Example 1. Bounds on the energy as P2–P4 changes: tetraphosphorus, in the valence orbitals of 6-31G

Tetraphosphorus (P₄, SMILES P12P3P1P23, with its heavy atoms numbered from the left). Its nuclei are fixed at these points, in Å:
P1 1.092 0 −0.772
P2 0 1.092 0.772
P3 −1.092 0 −0.772
P4 0 −1.092 0.772
We keep 20 electrons in 16 localized RHF/6-31G valence orbitals, freeze 40 core electrons and leave out everything beyond the span of the intrinsic atomic orbitals (built on a minimal ANO-RCC basis). They are 10 filled and 6 empty valence. We vary P2–P4, and find the orbitals anew at each point.

At each point H is the Hamiltonian in those orbitals, defined by its integrals rounded to doubles, and E₀ is its lowest singlet energy, in this finite basis and not the continuum. Energies are in millihartree, measured from −1362.66457 hartree. Hartree–Fock means the solution that our iterations reach, which need not be the lowest. Bounds are proved, rounding errors included, and other numbers are only computed. The bounds are rounded outwards, and the windows between them come from the printed numbers. A solve can stop short of its optimum, usually by under 0.1 millihartree, so two solves of the same program can differ slightly.

A lower bound L comes from a semidefinite program that writes H − L as a sum of squares, plus terms that vanish at this electron number and spin. The P, Q and G conditions supply the squares O†O in which O is a sum of terms a_p a_q (P), of terms a†_p a†_q (Q), or of terms a†_p a_q and a constant (G). The T2′ condition supplies (C + u)†(C + u) + (C + v)(C + v)†, whose three-body parts cancel. Here C is a sum of cubic terms a†_p a_q a_r, and u and v are sums of single annihilators. The T1 condition supplies C†C + CC† with C a sum of terms a_p a_q a_r. For a singlet, T1 and T2′ each split by the spin of C, into a doublet and a quartet part. The quartet part of T2′ has no u or v, so it is plain T2. The dual program minimizes the energy over one- and two-electron density matrices that give the vanishing terms a zero mean and no allowed square a negative one. No real state need have these relaxed density matrices. A square's mean is a quadratic form in its coefficients, so each condition says that this form's matrix has no negative eigenvalue. To write it, we normal-order the terms with respect to Hartree–Fock, and count distinct products of spin-orbital operators as orthonormal.

In the tables of lower bounds, each row adds its own conditions to P, Q and G. T2′ there means its doublet part. Some rows restrict the index triples pqr of C, but not u and v. Occupied means filled in Hartree–Fock. Before the bound comes the lowest eigenvalue of the added matrix at the relaxed density matrices of P, Q and G, in thousandths. A negative eigenvalue is a violation, and any above −0.05 is shown as 0.

Upper bounds come from selected-CI trial states of up to about a million determinants. For each state we try two or more choices of orbitals and starting point, suggested by a rough solve with the whole T2′ doublet, and keep the most promising. The number in brackets after each upper bound is the state's second-order perturbation correction, which estimates how far the bound is from the truth, unless the search has missed a lower state. Where a second-order correction has too many terms to sum, we estimate it from a random sample of them. After the rough solve, each solve starts near the trial state's density matrices or from an earlier solution, so a relaxed value that hardly affects the lower bound can stay too close to the trial state's.

To gauge the correlation, we look at some of the strongest pair excitations, which move both electrons of a filled orbital i to an empty one a. Each couples to Hartree–Fock by K = (ia|ia) and lies Δ above it, so mixing in that one alone changes the energy by Δ/2 − √(Δ²/4 + K²). We also test some standard approximations, for the same H, against the bounds, and round them towards the bounds. The Hartree–Fock and coupled-cluster equations have several solutions, and we give the ones that our iterations reach. Our Hartree–Fock solution need not be the lowest, and the approximations' errors depend on it. A leading U means that the method starts from unrestricted Hartree–Fock. Such a method mixes spins, so it may describe a lower state of another spin. We seek an unrestricted Hartree–Fock solution from ten random starts, go on with the most promising, and give it wherever it converges to more than 0.1 below the restricted one. We discard a search that doesn't converge, even if it has already gone far lower.

At 2.18 Å.
Hartree–Fock gives 0.0.
Pair excitations: σ(P1–P3) → σ*(P1–P3) has K = 99 and Δ = 879, which give −11.0; s(P4) → σ*(P2–P4) has K = 48 and Δ = 1117, which give −2.1.
Approximations: MP2 −149.2, CCSD −169.6, CCSD(T) −173.6.
The trial state has the natural occupations …, 1.93, 1.93, 0.08, 0.08, …, and gives E₀ ≤ −175.5 (−0.14).
conditions | T2′ triples | lowest eigenvalue | E₀ ≥ | window
P, Q and G alone | 0 | – | −218.8 | 43.3
T2 quartet | – | −18.2 | −201.7 | 26.2
T2′ with p empty and q and r occupied, or the reverse | 960 | −25.6 | −205.4 | 29.9
T2′ with p occupied | 2560 | −34.9 | −188.7 | 13.2
T2′ with q or r occupied | 3520 | −41.6 | −183.0 | 7.5
T2′ in full | 4096 | −48.8 | −178.2 | 2.7
Too high: MP2 by at least 26.3, CCSD by at least 5.9 and CCSD(T) by at least 1.9.

At 2.40 Å, where the nuclei that differ from the full geometry above are at P2 0.006 1.2 0.702; P3 −1.08 0 −0.772; P4 0.006 −1.2 0.702.
Hartree–Fock gives −4.0.
Pair excitations: σ(P2–P4) → σ*(P2–P4) has K = 104 and Δ = 599, which give −17.5; σ(P1–P3) → σ*(P1–P3) has K = 98 and Δ = 892, which give −10.6.
Approximations: MP2 −159.2, CCSD −179.0, CCSD(T) −183.3.
The trial state has the natural occupations …, 1.94, 1.91, 0.10, 0.08, …, and gives E₀ ≤ −185.4 (−0.15).
conditions | T2′ triples | lowest eigenvalue | E₀ ≥ | window
P, Q and G alone | 0 | – | −230.2 | 44.8
T2 quartet | – | −19.0 | −212.9 | 27.5
T2′ with p empty and q and r occupied, or the reverse | 960 | −28.7 | −216.6 | 31.2
T2′ with p occupied | 2560 | −37.6 | −199.9 | 14.5
T2′ with q or r occupied | 3520 | −45.0 | −193.4 | 8.0
T2′ in full | 4096 | −53.2 | −188.4 | 3.0
Too high: MP2 by at least 26.2, CCSD by at least 6.4 and CCSD(T) by at least 2.1.

At 2.60 Å, where the nuclei that differ from the full geometry above are at P2 0.011 1.3 0.632; P3 −1.07 0 −0.772; P4 0.011 −1.3 0.632.
Hartree–Fock gives 6.0, and unrestricted −2.3 with ⟨S²⟩ = 0.50.
Pair excitations: σ(P2–P4) → σ*(P2–P4) has K = 108 and Δ = 422, which give −26.0; σ(P1–P3) → σ*(P1–P3) has K = 98 and Δ = 904, which give −10.5.
Approximations: MP2 −155.6, CCSD −174.5, CCSD(T) −179.1, UMP2 −133.5, UCCSD −174.7, UCCSD(T) −179.4.
The trial state has the natural occupations …, 1.94, 1.88, 0.13, 0.08, …, and gives E₀ ≤ −181.5 (−0.17).
conditions | T2′ triples | lowest eigenvalue | E₀ ≥ | window
P, Q and G alone | 0 | – | −229.2 | 47.7
T2 quartet | – | −19.0 | −211.1 | 29.6
T2′ with p empty and q and r occupied, or the reverse | 960 | −30.1 | −214.4 | 32.9
T2′ with p occupied | 2560 | −37.9 | −198.3 | 16.8
T2′ with q or r occupied | 3520 | −46.8 | −190.2 | 8.7
T2′ in full | 4096 | −56.0 | −184.7 | 3.2
Too high: MP2 by at least 25.9, CCSD by at least 7.0, CCSD(T) by at least 2.4, UMP2 by at least 48.0, UCCSD by at least 6.8 and UCCSD(T) by at least 2.1.

At 2.80 Å, where the nuclei that differ from the full geometry above are at P2 0.017 1.4 0.556; P3 −1.058 0 −0.772; P4 0.017 −1.4 0.556.
Hartree–Fock gives 22.7, and unrestricted −2.3 with ⟨S²⟩ = 0.77.
Pair excitations: p(P2) − p(P4) → σ*(P2–P4) has K = 111 and Δ = 307, which give −35.9; σ(P1–P3) → σ*(P1–P3) has K = 98 and Δ = 922, which give −10.3.
Approximations: MP2 −145.1, CCSD −163.5, CCSD(T) −168.7, UMP2 −122.8, UCCSD −164.0, UCCSD(T) −169.1.
The trial state has the natural occupations …, 1.94, 1.83, 0.18, 0.08, …, and gives E₀ ≤ −171.3 (−0.19).
conditions | T2′ triples | lowest eigenvalue | E₀ ≥ | window
P, Q and G alone | 0 | – | −223.3 | 52.0
T2 quartet | – | −20.2 | −203.9 | 32.6
T2′ with p empty and q and r occupied, or the reverse | 960 | −30.6 | −207.9 | 36.6
T2′ with p occupied | 2560 | −39.5 | −191.0 | 19.7
T2′ with q or r occupied | 3520 | −50.1 | −181.0 | 9.7
T2′ in full | 4096 | −60.1 | −174.8 | 3.5
Too high: MP2 by at least 26.2, CCSD by at least 7.8, CCSD(T) by at least 2.6, UMP2 by at least 48.5, UCCSD by at least 7.3 and UCCSD(T) by at least 2.2.

At 3.00 Å, where the nuclei that differ from the full geometry above are at P2 0.019 1.5 0.468; P3 −1.054 0 −0.772; P4 0.019 −1.5 0.468.
Hartree–Fock gives 41.7, and unrestricted −3.0 with ⟨S²⟩ = 0.93.
Pair excitations: p(P2) − p(P4) → σ*(P2–P4) has K = 112 and Δ = 236, which give −44.7; σ(P1–P3) → σ*(P1–P3) has K = 97 and Δ = 929, which give −10.0.
Approximations: MP2 −131.1, CCSD −150.8, CCSD(T) −157.1, UMP2 −119.1, UCCSD −151.8, UCCSD(T) −156.9.
The trial state has the natural occupations …, 1.94, 1.74, 0.27, 0.09, …, and gives E₀ ≤ −159.7 (−0.26).
conditions | T2′ triples | lowest eigenvalue | E₀ ≥ | window
P, Q and G alone | 0 | – | −217.3 | 57.6
T2 quartet | – | −24.2 | −196.2 | 36.5
T2′ with p empty and q and r occupied, or the reverse | 960 | −32.5 | −203.1 | 43.4
T2′ with p occupied | 2560 | −40.9 | −183.2 | 23.5
T2′ with q or r occupied | 3520 | −55.0 | −171.0 | 11.3
T2′ in full | 4096 | −65.2 | −163.6 | 3.9
Too high: MP2 by at least 28.6, CCSD by at least 8.9, CCSD(T) by at least 2.6, UMP2 by at least 40.6, UCCSD by at least 7.9 and UCCSD(T) by at least 2.8.

The best bounds put the energy relative to 2.18 Å in these intervals.
point | at least | at most
2.40 Å | −12.9 | −7.2
2.60 Å | −9.2 | −3.3
2.80 Å | 0.7 | 6.9
3.00 Å | 11.9 | 18.5
They prove that 2.40 Å is the lowest of these points.

Example 2. Bounds on the energy as the distance changes: P₂ at 1.92 Å (singlet), in 6-31G

The definitions and methods carry over from above, with every symbol now referring to this example.

P₂, with its nuclei 1.92 Å apart along z. We keep 10 electrons in 16 localized RHF/6-31G orbitals, and freeze 20 core electrons. They are 5 filled, 3 empty valence and 8 outer. We vary the distance, and find the orbitals anew at each point.

Energies are in millihartree, measured from −681.35582 hartree.

In the tables of lower bounds, each row adds its own conditions to P, Q and G. Occupied means filled in Hartree–Fock, and outer orbitals are the empty ones beyond the valence shells. Before the bound comes the lowest eigenvalue of the added matrix at the relaxed density matrices of P, Q and G (in the last row, of T1 and the T2 quartet at those of T2′), in thousandths.

Our Hartree–Fock solution need not be the lowest, and the approximations' errors depend on it.

At 1.69 Å.
Hartree–Fock gives 62.0.
Pair excitations: πx(P1–P2) → πx*(P1–P2) has K = 99 and Δ = 486, which give −19.4; σ(P1–P2) → σ*(P1–P2) has K = 76 and Δ = 1992, which give −2.9.
Approximations: MP2 −56.9, CCSD −61.6, CCSD(T) −64.9.
The trial state has the natural occupations …, 1.93, 1.93, 0.08, 0.08, …, and gives E₀ ≤ −66.2 (0.00).
conditions | T2′ triples | lowest eigenvalue | E₀ ≥ | window
P, Q and G alone | 0 | – | −100.6 | 34.4
T2′ with a repeated index | 736 | −17.9 | −94.8 | 28.6
T2′ with q or r occupied | 2160 | −21.1 | −71.4 | 5.2
T2′ in full | 4096 | −29.9 | −67.5 | 1.3
T2′, T1 and the T2 quartet | – | 0 | −67.5 | 1.3
Too high: MP2 by at least 9.3, CCSD by at least 4.6 and CCSD(T) by at least 1.3.

At 1.92 Å.
Hartree–Fock gives 0.0, and unrestricted −15.5 with ⟨S²⟩ = 0.91.
Pair excitations: πy(P1–P2) → πy*(P1–P2) has K = 103 and Δ = 365, which give −27.1; σ(P1–P2) → σ*(P1–P2) has K = 87 and Δ = 1510, which give −5.0.
Approximations: MP2 −143.6, CCSD −141.9, CCSD(T) −146.6, UMP2 −96.7, UCCSD −142.5, UCCSD(T) −145.9.
The trial state has the natural occupations …, 1.89, 1.89, 0.11, 0.11, …, and gives E₀ ≤ −148.8 (−0.02).
conditions | T2′ triples | lowest eigenvalue | E₀ ≥ | window
P, Q and G alone | 0 | – | −185.0 | 36.2
T2′ with a repeated index | 736 | −17.6 | −179.6 | 30.8
T2′ with q or r occupied | 2160 | −23.0 | −155.0 | 6.2
T2′ in full | 4096 | −31.3 | −150.6 | 1.8
T2′, T1 and the T2 quartet | – | −0.1 | −150.6 | 1.8
Too high: MP2 by at least 5.2, CCSD by at least 6.9, CCSD(T) by at least 2.2, UMP2 by at least 52.1, UCCSD by at least 6.3 and UCCSD(T) by at least 2.9.

At 2.20 Å.
Hartree–Fock gives 33.7, and unrestricted −29.7 with ⟨S²⟩ = 1.57.
Pair excitations: πx(P1–P2) → πx*(P1–P2) has K = 107 and Δ = 254, which give −39.1; σ(P1–P2) → σ*(P1–P2) has K = 97 and Δ = 1023, which give −9.1.
Approximations: MP2 −150.1, CCSD −135.3, CCSD(T) −142.7, UMP2 −90.3, UCCSD −136.1, UCCSD(T) −140.7.
The trial state has the natural occupations …, 1.81, 1.81, 0.19, 0.19, …, and gives E₀ ≤ −146.4 (0.00).
conditions | T2′ triples | lowest eigenvalue | E₀ ≥ | window
P, Q and G alone | 0 | – | −184.3 | 37.9
T2′ with a repeated index | 736 | −12.6 | −179.3 | 32.9
T2′ with q or r occupied | 2160 | −27.2 | −154.3 | 7.9
T2′ in full | 4096 | −34.1 | −149.0 | 2.6
T2′, T1 and the T2 quartet | – | −0.1 | −149.0 | 2.6
Too low: MP2 by at least 1.1. Too high: CCSD by at least 11.1, CCSD(T) by at least 3.7, UMP2 by at least 56.1, UCCSD by at least 10.3 and UCCSD(T) by at least 5.7.

At 2.55 Å.
Hartree–Fock gives 121.7, and unrestricted −22.5 with ⟨S²⟩ = 2.24.
Pair excitations: πx(P1–P2) → πx*(P1–P2) has K = 114 and Δ = 161, which give −59.1; σ(P1–P2) → σ*(P1–P2) has K = 104 and Δ = 621, which give −17.0.
Approximations: MP2 −128.6, CCSD −92.6, CCSD(T) −106.5, UMP2 −64.0, UCCSD −96.0, UCCSD(T) −99.6.
The trial state has the natural occupations …, 1.62, 1.62, 0.38, 0.38, …, and gives E₀ ≤ −107.8 (0.00).
conditions | T2′ triples | lowest eigenvalue | E₀ ≥ | window
P, Q and G alone | 0 | – | −147.1 | 39.3
T2′ with a repeated index | 736 | −21.1 | −142.1 | 34.3
T2′ with q or r occupied | 2160 | −37.4 | −118.1 | 10.3
T2′ in full | 4096 | −40.2 | −111.4 | 3.6
T2′, T1 and the T2 quartet | – | −0.1 | −111.4 | 3.6
Too low: MP2 by at least 17.2. Too high: CCSD by at least 15.2, CCSD(T) by at least 1.3, UMP2 by at least 43.8, UCCSD by at least 11.8 and UCCSD(T) by at least 8.2.

At 3.00 Å.
Hartree–Fock gives 233.6, and unrestricted −21.4 with ⟨S²⟩ = 2.75.
Pair excitations: πx(P1–P2) → πx*(P1–P2) has K = 124 and Δ = 89, which give −87.2; σ(P1–P2) → σ*(P1–P2) has K = 111 and Δ = 342, which give −32.9.
Approximations: MP2 −129.2, CCSD −90.7, CCSD(T) −135.2, UMP2 −50.1, UCCSD −67.9, UCCSD(T) −69.5.
The trial state has the natural occupations …, 1.29, 1.29, 0.71, 0.71, …, and gives E₀ ≤ −74.0 (0.00).
conditions | T2′ triples | lowest eigenvalue | E₀ ≥ | window
P, Q and G alone | 0 | – | −109.7 | 35.7
T2′ with a repeated index | 736 | −35.8 | −105.3 | 31.3
T2′ with q or r occupied | 2160 | −59.9 | −85.0 | 11.0
T2′ in full | 4096 | −68.4 | −77.1 | 3.1
T2′, T1 and the T2 quartet | – | 0 | −77.1 | 3.1
Too low: MP2 by at least 52.1, CCSD by at least 13.6 and CCSD(T) by at least 58.1. Too high: UMP2 by at least 23.9, UCCSD by at least 6.1 and UCCSD(T) by at least 4.5.

At 3.55 Å.
Hartree–Fock gives 339.2, and unrestricted −22.1 with ⟨S²⟩ = 2.94.
Pair excitations: πx(P1–P2) → πx*(P1–P2) has K = 134 and Δ = 44, which give −113.8; σ(P1–P2) → σ*(P1–P2) has K = 120 and Δ = 178, which give −60.4.
Approximations: MP2 −199.8, UMP2 −46.6, UCCSD −57.1, UCCSD(T) −57.6. Our CCSD iterations don't converge.
The trial state has the natural occupations …, 1.10, 1.10, 0.90, 0.90, …, and gives E₀ ≤ −59.5 (0.00).
conditions | T2′ triples | lowest eigenvalue | E₀ ≥ | window
P, Q and G alone | 0 | – | −86.3 | 26.8
T2′ with a repeated index | 736 | −38.9 | −83.0 | 23.5
T2′ with q or r occupied | 2160 | −83.3 | −69.2 | 9.7
T2′ in full | 4096 | −97.6 | −61.2 | 1.7
T2′, T1 and the T2 quartet | – | 0 | −61.2 | 1.7
Too low: MP2 by at least 138.6. Too high: UMP2 by at least 12.9, UCCSD by at least 2.4 and UCCSD(T) by at least 1.9.

At 4.30 Å.
Hartree–Fock gives 431.4, and unrestricted −22.2 with ⟨S²⟩ = 2.99.
Pair excitations: πy(P1–P2) → πy*(P1–P2) has K = 146 and Δ = 20, which give −136.3; σ(P1–P2) → σ*(P1–P2) has K = 134 and Δ = 79, which give −100.2.
Approximations: MP2 −400.8, UMP2 −45.5, UCCSD −54.4, UCCSD(T) −54.6. Our CCSD iterations don't converge.
The trial state has the natural occupations …, 1.02, 1.02, 0.97, 0.97, …, and gives E₀ ≤ −55.0 (−0.01).
conditions | T2′ triples | lowest eigenvalue | E₀ ≥ | window
P, Q and G alone | 0 | – | −74.6 | 19.6
T2′ with a repeated index | 736 | −32.7 | −71.9 | 16.9
T2′ with q or r occupied | 2160 | −90.5 | −63.5 | 8.5
T2′ in full | 4096 | −106.9 | −55.9 | 0.9
T2′, T1 and the T2 quartet | – | 0 | −55.9 | 0.9
Too low: MP2 by at least 344.9. Too high: UMP2 by at least 9.5, UCCSD by at least 0.6 and UCCSD(T) by at least 0.4.

The best bounds put the energy relative to 1.92 Å in these intervals.
point | at least | at most
1.69 Å | 81.3 | 84.4
2.20 Å | −0.2 | 4.2
2.55 Å | 37.4 | 42.8
3.00 Å | 71.7 | 76.6
3.55 Å | 87.6 | 91.1
4.30 Å | 92.9 | 95.6
They prove that the lowest of these points is 1.92 Å or 2.20 Å, but don't decide which.

Example 3. Bounds on the energy as P1–P2 changes: diphosphene, in 6-31G

The definitions and methods carry over from above, with every symbol now referring to this example.

Diphosphene (H₂P₂, SMILES P=P, with its heavy atoms numbered from the left). Its nuclei are fixed at these points, in Å:
P1 0.107 −1.002 0
P2 −0.107 1.002 0
H3 −1.271 −1.268 0
H4 1.271 1.268 0
We keep 12 electrons in 20 localized RHF/6-31G orbitals, and freeze 20 core electrons. They are 6 filled, 4 empty valence and 10 outer. We vary P1–P2, and find the orbitals anew at each point.

Energies are in millihartree, measured from −682.48127 hartree.

In the tables of lower bounds, each row adds its own conditions to P, Q and G. Occupied means filled in Hartree–Fock, and outer orbitals are the empty ones beyond the valence shells. Before the bound comes the lowest eigenvalue of the added matrix at the relaxed density matrices of P, Q and G, in thousandths.

Our Hartree–Fock solution need not be the lowest, and the approximations' errors depend on it.

At 2.02 Å.
Hartree–Fock gives 0.0, and unrestricted −8.1 with ⟨S²⟩ = 0.49.
Pair excitations: πz(P1–P2) → πz*(P1–P2) has K = 103 and Δ = 326, which give −29.8; σ(P1–H3) → σ*(P1–H3) has K = 134 and Δ = 1290, which give −13.8.
Approximations: MP2 −123.8, CCSD −147.0, CCSD(T) −150.4, UMP2 −105.5, UCCSD −146.9, UCCSD(T) −150.1.
The trial state has the natural occupations …, 1.95, 1.87, 0.13, 0.05, …, and gives E₀ ≤ −151.3 (−0.18).
conditions | T2′ triples | lowest eigenvalue | E₀ ≥ | window
P, Q and G alone | 0 | – | −198.4 | 47.1
T1 | – | −14.4 | −181.7 | 30.4
T2 quartet | – | −12.5 | −179.4 | 28.1
T2′ with at most one outer index | 4000 | −29.0 | −159.2 | 7.9
T2′ in full | 8000 | −34.2 | −153.1 | 1.8
Too high: MP2 by at least 27.5, CCSD by at least 4.3, CCSD(T) by at least 0.9, UMP2 by at least 45.8, UCCSD by at least 4.4 and UCCSD(T) by at least 1.2.

At 2.35 Å, where the nuclei that differ from the full geometry above are at P2 −0.143 1.334 0; H4 1.235 1.6 0.
Hartree–Fock gives 15.6, and unrestricted −20.9 with ⟨S²⟩ = 0.89.
Pair excitations: πz(P1–P2) → πz*(P1–P2) has K = 109 and Δ = 214, which give −45.7; σ(P2–H4) → σ*(P2–H4) has K = 135 and Δ = 1292, which give −14.0.
Approximations: MP2 −129.3, CCSD −151.3, CCSD(T) −156.5, UMP2 −109.4, UCCSD −151.0, UCCSD(T) −155.5.
The trial state has the natural occupations …, 1.92, 1.77, 0.23, 0.08, …, and gives E₀ ≤ −158.3 (−0.16).
conditions | T2′ triples | lowest eigenvalue | E₀ ≥ | window
P, Q and G alone | 0 | – | −205.9 | 47.6
T1 | – | −16.5 | −190.2 | 31.9
T2 quartet | – | −15.2 | −187.8 | 29.5
T2′ with at most one outer index | 4000 | −31.6 | −166.8 | 8.5
T2′ in full | 8000 | −35.2 | −160.5 | 2.2
Too high: MP2 by at least 29.0, CCSD by at least 7.0, CCSD(T) by at least 1.8, UMP2 by at least 48.9, UCCSD by at least 7.3 and UCCSD(T) by at least 2.8.

At 2.75 Å, where the nuclei that differ from the full geometry above are at P2 −0.185 1.732 0; H4 1.193 1.998 0.
Hartree–Fock gives 77.8, and unrestricted −10.2 with ⟨S²⟩ = 1.50.
Pair excitations: πz(P1–P2) → πz*(P1–P2) has K = 117 and Δ = 128, which give −69.4; σ(P1–P2) → σ*(P1–P2) has K = 105 and Δ = 479, which give −22.0.
Approximations: MP2 −99.7, CCSD −119.1, CCSD(T) −128.1, UMP2 −81.7, UCCSD −120.9, UCCSD(T) −124.3.
The trial state has the natural occupations …, 1.84, 1.56, 0.44, 0.16, …, and gives E₀ ≤ −130.0 (−0.17).
conditions | T2′ triples | lowest eigenvalue | E₀ ≥ | window
P, Q and G alone | 0 | – | −177.5 | 47.5
T1 | – | −18.3 | −163.1 | 33.1
T2 quartet | – | −16.7 | −161.7 | 31.7
T2′ with at most one outer index | 4000 | −37.2 | −139.5 | 9.5
T2′ in full | 8000 | −39.1 | −132.8 | 2.8
Too high: MP2 by at least 30.3, CCSD by at least 10.9, CCSD(T) by at least 1.9, UMP2 by at least 48.3, UCCSD by at least 9.1 and UCCSD(T) by at least 5.7.

At 3.30 Å, where the nuclei that differ from the full geometry above are at P2 −0.243 2.28 0; H4 1.134 2.545 0.
Hartree–Fock gives 163.3, and unrestricted −6.1 with ⟨S²⟩ = 1.89.
Pair excitations: πz(P1–P2) → πz*(P1–P2) has K = 128 and Δ = 64, which give −99.9; σ(P1–P2) → σ*(P1–P2) has K = 114 and Δ = 244, which give −45.0.
Approximations: MP2 −74.0, CCSD −92.3, CCSD(T) −112.1, UMP2 −67.6, UCCSD −94.7, UCCSD(T) −96.5.
The trial state has the natural occupations …, 1.58, 1.23, 0.77, 0.41, …, and gives E₀ ≤ −100.3 (−0.16).
conditions | T2′ triples | lowest eigenvalue | E₀ ≥ | window
P, Q and G alone | 0 | – | −143.8 | 43.5
T1 | – | −21.4 | −130.9 | 30.6
T2 quartet | – | −25.6 | −131.2 | 30.9
T2′ with at most one outer index | 4000 | −53.9 | −109.5 | 9.2
T2′ in full | 8000 | −54.8 | −102.9 | 2.6
Too low: CCSD(T) by at least 9.2. Too high: MP2 by at least 26.3, CCSD by at least 8.0, UMP2 by at least 32.7, UCCSD by at least 5.6 and UCCSD(T) by at least 3.8.

At 3.90 Å, where the nuclei that differ from the full geometry above are at P2 −0.307 2.876 0; H4 1.071 3.142 0.
Hartree–Fock gives 232.2, and unrestricted −5.1 with ⟨S²⟩ = 1.99.
Pair excitations: πz(P1–P2) → πz*(P1–P2) has K = 139 and Δ = 33, which give −123.5; σ(P1–P2) → σ*(P1–P2) has K = 124 and Δ = 126, which give −76.1.
Approximations: MP2 −89.6, CCSD −92.1, CCSD(T) −128.7, UMP2 −64.0, UCCSD −86.7, UCCSD(T) −87.5.
The trial state has the natural occupations …, 1.30, 1.07, 0.93, 0.70, …, and gives E₀ ≤ −89.1 (−0.09).
conditions | T2′ triples | lowest eigenvalue | E₀ ≥ | window
P, Q and G alone | 0 | – | −126.4 | 37.3
T1 | – | −35.0 | −115.0 | 25.9
T2 quartet | – | −37.4 | −115.7 | 26.6
T2′ with at most one outer index | 4000 | −75.3 | −97.0 | 7.9
T2′ in full | 8000 | −76.3 | −91.0 | 1.9
Too low: CCSD by at least 1.1 and CCSD(T) by at least 37.7. Too high: UMP2 by at least 25.1, UCCSD by at least 2.4 and UCCSD(T) by at least 1.6. Between the bounds or within 0.1 of them: MP2.

At 4.75 Å, where the nuclei that differ from the full geometry above are at P2 −0.399 3.722 0; H4 0.979 3.987 0.
Hartree–Fock gives 292.5, and unrestricted −4.6 with ⟨S²⟩ = 2.02.
Pair excitations: πz(P1–P2) → πz*(P1–P2) has K = 150 and Δ = 17, which give −141.7; σ(P1–P2) → σ*(P1–P2) has K = 139 and Δ = 54, which give −114.6.
Approximations: MP2 −177.3, UMP2 −62.7, UCCSD −84.9, UCCSD(T) −85.5. Our CCSD iterations don't converge.
The trial state has the natural occupations …, 1.10, 1.01, 0.98, 0.89, …, and gives E₀ ≤ −85.7 (−0.05).
conditions | T2′ triples | lowest eigenvalue | E₀ ≥ | window
P, Q and G alone | 0 | – | −118.6 | 32.9
T1 | – | −33.8 | −108.3 | 22.6
T2 quartet | – | −36.1 | −109.1 | 23.4
T2′ with at most one outer index | 4000 | −76.2 | −92.6 | 6.9
T2′ in full | 8000 | −77.3 | −87.3 | 1.6
Too low: MP2 by at least 90.0. Too high: UMP2 by at least 23.0, UCCSD by at least 0.8 and UCCSD(T) by at least 0.2.

The best bounds put the energy relative to 2.02 Å in these intervals.
point | at least | at most
2.35 Å | −9.2 | −5.2
2.75 Å | 18.5 | 23.1
3.30 Å | 48.4 | 52.8
3.90 Å | 60.3 | 64.0
4.75 Å | 64.0 | 67.4
They prove that 2.35 Å is the lowest of these points.